Intermediate Hamiltonians for a Green–Sellin–Zachor potential

In the continuum in three dimensions, H = −½∇² + V(r) in atomic units, with V(r) = −(1 + 12/(1 + 0.5(e^(2r) − 1)))/r. Bound the lowest level E with ℓ = 2 and with ℓ = 3, by splitting off a solvable Coulomb Hamiltonian H₀ and projecting the rest on N functions. Errors, in brackets, are relative to the binding energy.

Bounds are rounded outwards (lower ones down, upper ones up), and the Sturmians' κ and Z in the safe direction. Errors come from the printed numbers.

Write H = H₀ + W with W > 0. By Cauchy–Schwarz, W ≥ Σ|i⟩(B⁻¹)ᵢⱼ⟨j| for any N functions, where Bᵢⱼ = ⟨i|1/W|j⟩. Bazley takes H₀'s lowest eigenstates, so the levels are bounded below by those of an N×N matrix, but capped at the first level of H₀ that is left out. Ritz's upper bound uses ⟨i|W|j⟩ in place of B⁻¹. Integrals and eigenvalues are enclosed in interval arithmetic, and errors are measured from the middle of a validated node count's interval. The tables give that matrix's lowest eigenvalue, the cap, and the resulting bounds.

For ℓ = 2, −0.09068 < E < −0.09067, and the next level is between −0.04910 and −0.04909. The base potential −13/r leaves W = 12(1 − 2/(1 + e^(2r)))/r. H₀'s levels begin −169/18, −169/32 and −3.38, and its first two reduced radial functions are r³e^(−13r/3) and (1 − 13r/12)r³e^(−13r/4). In the first, ⟨1/W⟩ ≈ 0.10261445, whose inverse 9.74522 replaces ⟨W⟩ ≈ 9.89930. For N = 2, with normalized functions, B ≈ [[0.1026145, −0.01281863], [−0.01281863, 0.1501240]] and B⁻¹ ≈ [[9.85028, 0.841085], [0.841085, 6.73298]].
N | matrix's lowest | cap | lower | Ritz | lower, next level
1 | 0.3563 | −169/32 | −5.29 (5730%) | 0.511 (664%) | −5.29 (10700%)
2 | −0.01946 | −3.38 | −3.38 (3630%) | −0.0059 (93%) | −3.38 (6780%)
3 | −0.06735 | −169/72 | −2.35 (2490%) | −0.0622 (31%) | −2.35 (4690%)
4 | −0.08270 | −169/98 | −1.73 (1810%) | −0.0815 (10%) | −1.73 (3420%)
6 | −0.089913 | −169/162 | −1.044 (1050%) | −0.0896 (1.2%) | −1.044 (2030%)
The cap sets the lower bound on E at N = 1, 2, 3, 4 and 6.

Bound Coulomb states are not complete, but the Sturmians Sₙ, which are r³ e^(−κr) times Laguerre polynomials orthonormal in the weight 1/r, are. With a base −Z/r, they make H₀ + ½κ² diagonal, with entries κ(n + 3) − Z for n = 0, 1, …. Projecting W on Sₙ/r then proves E ≥ −½κ² if that diagonal plus B⁻¹ is positive, and no omitted entry is negative. Any Z ≥ 13 keeps W positive, and Z is taken about as large as the omitted entries allow. The Ritz column uses its own κ, at which −½κ² is its result. For N = 1, κ = 3.25 and Z = 13 give the entries −3.25 and 0, and B⁻¹ ≈ 7.57199 lifts the first to 4.3. For N = 2, κ = 2.6 and Z = 13 give the entries −5.2, −2.6 and 0. Then B ≈ [[0.1152693, 0.02594822], [0.02594822, 0.1209119]], and the sum [[3.91571, −1.95627], [−1.95627, 6.09031]] has determinant 20.
N | κ | Z | lower | Sturmian Ritz | time
1 | 3.25 | 13 | −5.29 (5730%) | −0.0561 (38%) | 0.1 s
2 | 2.6 | 13 | −3.38 (3630%) | −0.0561 (38%) | 0.4 s
3 | 2.17 | 13 | −2.36 (2500%) | −0.0561 (38%) | 0.6 s
4 | 1.86 | 13 | −1.73 (1810%) | −0.0561 (38%) | 0.9 s
6 | 1.45 | 13 | −1.052 (1060%) | −0.0564 (38%) | 1.5 s
From below, these Sturmians don't beat the best result with six bound states.

For ℓ = 3, −0.031254181 < E < −0.031254180, and the next level is between −0.02001 and −0.02000. With the base −13/r, H₀'s levels begin −169/32, −3.38 and −169/72, and its first two reduced radial functions are r⁴e^(−13r/4) and (1 − 13r/20)r⁴e^(−13r/5). In the first, ⟨1/W⟩ ≈ 0.1335131, whose inverse 7.48990 replaces ⟨W⟩ ≈ 7.80968. For N = 2, with normalized functions, B ≈ [[0.1335131, −0.02704318], [−0.02704318, 0.2094911]] and B⁻¹ ≈ [[7.69100, 0.992830], [0.992830, 4.90164]].
N | matrix's lowest | cap | lower | Ritz | lower, next level
1 | 2.209 | −3.38 | −3.38 (10700%) | 2.53 (8190%) | −3.38 (16800%)
2 | 0.8781 | −169/72 | −2.35 (7420%) | 1.01 (3330%) | −2.35 (11600%)
3 | 0.3629 | −169/98 | −1.73 (5440%) | 0.416 (1430%) | −1.73 (8550%)
4 | 0.1485 | −169/128 | −1.33 (4160%) | 0.171 (647%) | −1.33 (6550%)
6 | 0.01008 | −0.845 | −0.845 (2600%) | 0.0148 (147%) | −0.845 (4120%)
The cap sets the lower bound on E at N = 1, 2, 3, 4 and 6.

With Sturmians, the entries are κ(n + 4) − Z. For N = 1, κ = 2.6 and Z = 13 give the entries −2.6 and 0, and B⁻¹ ≈ 10.2129 lifts the first to 7.6. For N = 2, κ = 2.17 and Z = 13 give the entries −4.32, −2.15 and 0.02. Then B ≈ [[0.0924843, 0.00875974], [0.00875974, 0.0960657]], and the sum [[6.58684, −0.994539], [−0.994539, 8.35023]] has determinant 54.
N | κ | Z | lower | Sturmian Ritz | time
1 | 2.6 | 13 | −3.38 (10700%) | −0.03125380 (0.0012%) | 0.1 s
2 | 2.17 | 13 | −2.36 (7450%) | −0.03125380 (0.0012%) | 0.4 s
3 | 1.86 | 13 | −1.73 (5440%) | −0.03125380 (0.0012%) | 0.6 s
4 | 1.63 | 13 | −1.33 (4160%) | −0.03125380 (0.0012%) | 0.8 s
6 | 1.3 | 13 | −0.845 (2600%) | −0.03125385 (0.0011%) | 1.5 s
From below, these Sturmians don't beat the best result with six bound states.